Is there a bond in the 8kπu state of He₂³⁺?

An electron in ℝ³ has H = −½Δ − 2/r_A − 2/r_B in atomic units, with A and B fixed R apart. In ξ = (r_A+r_B)/R and η = (r_B−r_A)/R, the level that becomes 8k in the united atom, 8kπu, has axial angular momentum m = 1, no node in ξ and 6 nodes in η. With its energy E(R), does W = E + 4/R have a well, or dip under its limit at infinite R?

Bounds are rounded outwards (lower ones down, upper ones up), with the well's depth rounded down and distances after "good to" up. The percentage comes from the printed numbers.

At large R, 8kπu becomes the symmetric pair of n = 5 parabolic states with n₁ = 0, n₂ = 3, at −2/25. There W ≈ −2/25 + 2/R − 45/(2R²) − 375/(2R³) (uncertified), which repels at long range through the charges 2 and 1 of the fragments.

With E = −2p²/R², 2r_Ar_B(H−E) is the sum of X = −∂(ξ²−1)∂ + 1/(ξ²−1) + p²(ξ²−1) − 4Rξ on ξ > 1 and Y = −∂(1−η²)∂ + 1/(1−η²) + p²(1−η²) on |η| < 1. X's lowest eigenvalue α and Y's seventh β grow with p and cancel at the level, so 8kπu lies above a trial energy exactly when α + β > 0 there. On Laguerre and Legendre series, X and Y are diagonal plus a sum of squares. Dropping the squares beyond a cut gives exact floors under α and β, and zeroing the coefficients beyond it gives ceilings.
An uncertified scan of the curve suggests three distances, and their energies the trial value W = −0.0548, where p² = 2R + 0.0274R²:
R = 40, p² ≈ 123.84: α ≥ −129.7 and β ≥ 130.1, so α + β ≥ 0.4.
R = 45, p² ≈ 145.49: α ≤ −146.46 and β ≤ 146.37, so α + β ≤ −0.09.
R = 50, p² ≈ 168.50: α ≥ −163.3 and β ≥ 163.4, so α + β ≥ 0.1.
So W is under −0.0548 at 45 but above it at 40 and 50, and has a minimum between. Shorter cuts at N Laguerre and L Legendre terms of the right parity show how many that takes:
N | L | W(40) ≥ | W(45) ≤ | W(50) ≥ | well? | time
2 | 5 | −0.06126 | −0.05010 | −0.09955 | undecided | 4 ms
2 | 6 | −0.06071 | −0.05384 | −0.06211 | undecided | 4 ms
3 | 7 | −0.05455 | −0.05481 | −0.05679 | undecided | 4 ms
3 | 8 | −0.05425 | −0.05490 | −0.05477 | yes | 4 ms
3 | 9 | −0.05424 | −0.05490 | −0.05466 | yes | 4 ms
4 | 10 | −0.05422 | −0.05490 | −0.05465 | yes | 4 ms

Closer triples narrow it. W(45) is at least 6.5×10⁻⁶ under W(44) and 2.7×10⁻⁵ under W(46). W(44.6) is at least 1.2×10⁻⁶ under W(44.4) and 3.4×10⁻⁷ under W(44.8). W(44.66) is at least 2.4×10⁻⁹ under W(44.64) and 1.2×10⁻⁸ under W(44.68). So a minimum lies within 0.02 of 44.66, where W ≤ −0.054907.

Here are more enclosures along 8kπu. The kinetic energy T, and W's slope, which the virial theorem gives as −(W+T)/R from unrounded values, are uncertified.
R | E | W + 2/25 | T | slope
27 | [−0.1729, −0.1728] | [0.0552, 0.0554] | 0.173 | −0.0055
36 | [−0.16249, −0.16248] | [0.02862, 0.02864] | 0.0928 | −0.0011
45 | [−0.14380, −0.14379] | [0.02508, 0.02510] | 0.0543 | 1.2×10⁻⁵
53.4 | [−0.12944, −0.12943] | [0.02546, 0.02548] | 0.0545 | 3×10⁻⁷
71 | [−0.11354, −0.11353] | [0.02279, 0.02281] | 0.0726 | −0.00022
110 | [−0.10023, −0.10022] | [0.01613, 0.01615] | 0.0777 | −0.00013

To cover the gaps between these points, note that the product RE falls as R grows, with slope −T. So a floor under E at R keeps W ≥ −0.0552 inwards as far as (RE + 4)/(−0.0552):
E(53.4) ≥ −0.12944 gives RW ≥ −2.912096, good to 52.76.
E(52.76) ≥ −0.13036 gives RW ≥ −2.8777936, good to 52.14.
E(52.14) ≥ −0.13127 gives RW ≥ −2.8444178, good to 51.53.
E(51.53) ≥ −0.1322 gives RW ≥ −2.812266, good to 50.95.
E(50.95) ≥ −0.1331 gives RW ≥ −2.781445, good to 50.39.
E(50.39) ≥ −0.13401 gives RW ≥ −2.7527639, good to 49.87.
E(49.87) ≥ −0.13486 gives RW ≥ −2.7254682, good to 49.38.
E(49.38) ≥ −0.13569 gives RW ≥ −2.7003722, good to 48.92.
E(48.92) ≥ −0.13648 gives RW ≥ −2.6766016, good to 48.49.
E(48.49) ≥ −0.13723 gives RW ≥ −2.6542827, good to 48.09.
In all, 45 steps reach 0, the shortest 0.22 long at R = 44.2. W ≥ −0.05497 takes 110 steps (0.4 s). W ≥ −0.054917 takes 299 steps (1.1 s).

So the least W for R ≤ 53.4 is in [−0.054917, −0.054907], a gap of 2.7% of the depth 0.000376 that comes next. Leaving the well outwards costs at least 0.000376 hartree, as W(53.4) ≥ −0.054531. Its bottom is at least 0.025 above −2/25, so this well is only metastable.